Stability against breakup of α μ⁺ K⁻ μ⁻

Four point charges move in continuous three-dimensional space, with H = Σ pᵢ²/2mᵢ + Σᵢ<ⱼ qᵢqⱼ/rᵢⱼ and ħ = 1. Particles 1 to 4 are α, K⁻, μ⁺, μ⁻, with charges +2, −1, +1, −1 and masses 35.28, 4.672, 1, 1 in muon masses, so that energies are in muonic hartree. Only Coulomb forces act, and nothing decays. E is the bottom of the spectrum, at zero total momentum. Labels such as 12 name groups of particles. Is there a bound state, and by how much?

All bounds are rounded outwards (lower ones down, upper ones up). Percentages come from the printed numbers and, except the first trial function's, are rounded down.

By the HVZ theorem the continuum starts at the lowest breakup into two fragments. A trial energy proves binding only against lower bounds on those. A fragment with no attraction counts as 0, and a pair with attraction −g/r and ν = 1/mᵢ + 1/mⱼ has −g²/(2ν). Triples are bounded below by a verified local energy (Barta) or by their pairs. Upper bounds come from Gaussians or from their own breakups. Rounded outwards:
12 (α K⁻): g = 2, ν = 1/35.28 + 1/4.672, energy [−8.251310, −8.251309]
14 (α μ⁻): g = 2, ν = 1/35.28 + 1, energy [−1.944874, −1.944873]
23 (K⁻ μ⁺): g = 1, ν = 1/4.672 + 1, energy [−0.411848, −0.411847]
34 (μ⁺ μ⁻): g = 1, ν = 2, energy −0.25
123 (α K⁻ μ⁺): [−8.263360, −8.251309], not shown to be below its pair 12
124 (α K⁻ μ⁻): [−8.785200, −8.766582], at least 6.2% below its pair 12
134 (α μ⁺ μ⁻): [−1.947760, −1.944873], not shown to be below its pair 14
234 (K⁻ μ⁺ μ⁻): [−0.412580, −0.411847], not shown to be below its pair 23

The breakups are:
fragments | their charges | energy
124 + 3 | 0, +1 | [−8.785200, −8.766582]
12 + 34 | +1, 0 | [−8.501310, −8.501309]
123 + 4 | +2, −1 | [−8.263360, −8.251309]
14 + 23 | +1, 0 | [−2.356722, −2.356720]
134 + 2 | +2, −1 | [−1.947760, −1.944873]
234 + 1 | −1, +2 | [−0.412580, −0.411847]
13 + 24 | +3, −2 | 0
The lowest is 124 + 3.

A first trial function is exp(−Σ aᵢⱼrᵢⱼ²), with a₁₂ = 19, a₁₄ = 0.28, a₂₃ = 0.0013, a₃₄ = 4.8×10⁻⁴ and the rest zero. Its kinetic energy is (3/2)Σaν ≈ (3/2)(19 × 0.2424 + 0.28 × 1.028 + 0.0013 × 1.214 + 4.8×10⁻⁴ × 2) ≈ 7.34. Each ⟨1/r⟩ is √(8/(πΩ)), where Ω is the pair's resistance in a network of conductances aᵢⱼ: Ω₁₂ = 0.05263, Ω₁₃ = 562.1, Ω₁₄ = 3.567, Ω₂₃ = 562.1, Ω₂₄ = 3.619, Ω₃₄ = 563.7. The potential energy is −2 × 6.956 + 2 × 0.06731 − 2 × 0.8449 − 0.06731 + 0.8388 − 0.06721 ≈ −14.76. The total, about −7.42, is 16% short of −8.785200.

Sums of such Gaussians, with every aᵢⱼ locally optimized as a random search adds terms, under a growing cap on their widths, give in ball arithmetic the upper bounds U. Margins are relative, and rounded down.
Gaussians | U | margin below −8.785200 | below −8.766582 (no proof) | seconds
1 | −7.4218 | −15.6% | −15.4% | 0.2
3 | −8.6201 | −1.88% | −1.68% | 0.5
8 | −8.7443 | −0.466% | −0.255% | 1.4
20 | −8.765213 | −0.228% | −0.0157% | 3.2
60 | −8.766539 | −0.213% | −4.91×10⁻⁴% | 6.7
200 | −8.766606 | −0.212% | 2.73×10⁻⁴% | 21

The best U is 2.4×10⁻⁵ below the fragments' own upper bound, but two upper bounds prove nothing. Binding stays unproved until 124 + 3 can be shown to lie above −8.766606. A separate splitting of H into triples gives E ≥ −8.813, so the binding energy is at most 0.0465.

In the last trial state (⟨1/r⟩ is rounded so as to raise the energy, and ⟨r⟩ is uncertified):
pairs | qᵢqⱼ | ⟨1/r⟩ | ⟨r⟩ | ⟨r⟩ of the pair alone
12 | −2 | 8.2222 | 0.183 | 0.182
13 | +2 | 0.0067890 | 177 | –
14 | −2 | 1.0491 | 1.46 | 0.771
23 | −1 | 0.0067889 | 177 | 1.82
24 | +1 | 1.0096 | 1.47 | –
34 | −1 | 0.0067892 | 177 | 3.00